Rotational levels of ³¹P³²S⁻ up to J = 80

For the ³Σ⁻ state of ³¹P³²S⁻, with electron spin ignored, let ρ = r/(2.017 Å) > 0 be the scaled bond length and z = 1 − 1/ρ. At rotational quantum number J, in cm⁻¹,

H_J = 0.2634(−d²/dρ² + J(J + 1)/ρ²) + V, V = 342400z² − 406000z³ − 264000z⁴ − 453000z⁵ + 12000000z⁶.

The constant B = 0.2634 belongs to the reduced mass 15.733 u. V was fitted to CCSD(T)/def2-TZVPPD energies from 1.80 to 2.35 Å (rms error 2 cm⁻¹ about its unrounded minimum) and made to keep a single well outside that range; the rounded numbers define H_J.

Bound the lowest eigenvalue E(J) for J ≤ 80, and the rotational constant B₀ = 0.2634⟨1/ρ²⟩ of the J = 0 state. All claims are about this model, not about experiment.

Bounds, including the coefficients of linear ones, the range of B₀'s percentage change and any figure marked "at least", are rounded outwards (lower ones down, upper ones up). Gaps and percentages come from the printed numbers.

By Sturm's theorem V ≥ 263100z² for all z < 1. The right side is Kratzer's potential, 263100/ρ² − 526200/ρ + 263100. Its 1/ρ² term joins the centrifugal one, leaving a Coulomb problem at any J. With g = 263100/0.2634 = 998861.048 and n = ½ + √(g + (J + ½)²),

E(J) ≥ 263100·(1 − g/n²).

At J = 0, n = 999.930487 and E ≥ 263.1; at J = 80, n = 1003.167092 and E ≥ 1956.4. The curve 264000(z − 0.0004)² − 1, also under V and with its own g = 1002277.90, gives a lower bound β on the next level when n is raised by 1.

Trial functions ρ^p exp(−bρ) have rational moments. For J = 0 take p = 1138.9 and b = 1137, so that (2277.8 − k)⟨zᵏ⁺¹⟩ = (3.8 − 2k)⟨zᵏ⟩ + k⟨zᵏ⁻¹⟩ and ⟨z⟩ = 0.00167, ⟨z²⟩ = 0.000440532, ⟨z³⟩ = 1.43×10⁻⁶, ⟨z⁴⟩ = 5.80×10⁻⁷, ⟨z⁵⟩ = 1.44×10⁻⁹ and ⟨z⁶⟩ = 1.27×10⁻⁹. The kinetic energy is 0.2634·1137²/2276.8 = 149.559 and ⟨V⟩ = 150.838 − 0.580 − 0.153 − 0.001 + 0.015. The sum ε, rounded up below, is an upper bound, and with the variance σ² Temple's lower bound is ε − σ²/(β − ε).

J | Kratzer's bound | p | b | ε | σ² | β | Temple's bound
0 | 263.1 | 1138.9 | 1137 | 299.68 | 84.5 | 787.7 | 299.50
20 | 373.5 | 1138.3 | 1136 | 409.96 | 84.8 | 897.7 | 409.77
40 | 693.7 | 1136.3 | 1133 | 729.87 | 85.3 | 1216.7 | 729.68
60 | 1222.2 | 1135.1 | 1130 | 1258.23 | 84.7 | 1743.2 | 1258.04
80 | 1956.4 | 1131.6 | 1124 | 1993.06 | 85.3 | 2474.6 | 1992.88

At J = 80 the gap between the bounds, relative to the rotational energy 1693, is 2.2% with Kratzer's curve (200 ms) and 0.011% with Temple's (70 ms, given β). Mixing in the powers ρ^(p−2) to ρ^(p+2) gives [1993.008648, 1993.008722], or 4.4×10⁻⁶% (3 ms, given β, p and b), and with ρ^(p−4) to ρ^(p+4) the gap is 5.9×10⁻⁸% (6 ms). Those nine functions give 299.631898 ≤ E(0) ≤ 299.631899, 409.905101 ≤ E(20) ≤ 409.905102, 729.816162 ≤ E(40) ≤ 729.816163, 1258.175035 ≤ E(60) ≤ 1258.175036 and 1993.008711 ≤ E(80) ≤ 1993.008712.

H_J is linear in λ = J(J + 1), so E is a minimum of linear functions and concave in λ. It lies above the chord from λ = 0 to 6480, and below the line given by the J = 0 trial function, whose ⟨1/ρ²⟩ is 2274²/(2277.8·2276.8). For all 81 values of J at once,

299.631 + 0.261323λ ≤ E(J) ≤ 299.68 + 0.262638λ.

At J = 40 (λ = 1640) this reads 728.20072 ≤ E ≤ 730.40632. The chord loses 1.6 there, against 36 for Kratzer's curve.

B₀ is the slope at λ = 0, so it lies between the slopes of the chords on either side. The operator is just as well defined for the unphysical λ = ±¼. Thirteen functions give E ≥ 299.566238659 at λ = −¼, E ≤ 299.631898803 at 0 and E ≥ 299.697558919 at ¼, so 0.26264046 ≤ B₀ ≤ 0.26264058. Zero-point motion thus changes the rotational constant of ³¹P³²S⁻ by −0.2884% to −0.2883%. Dunham's first-order estimate, with ω = 2√(0.2634·342400) and a₁ = −406000/342400 − 2, is B + 3B²(1 + a₁)/ω = 0.26264256, too high by at least 1.9×10⁻⁶.

Concavity also makes the rigid rotor E(0) + B₀λ an upper bound. Its certified excess, beside the usual centrifugal estimate (0.2634²/342400)λ², is:

J | excess | estimate
20 | [0.035789, 0.035842] | 0.0357434
40 | [0.54608, 0.54629] | 0.54499
60 | [2.72094, 2.72139] | 2.71431
80 | [8.53336, 8.53415] | 8.5084

At J = 80 the estimate is too low by at least 0.024.

Gaps and ratios use the printed bounds unless stated. Intermediate decimals and uncertified values are each rounded from full precision.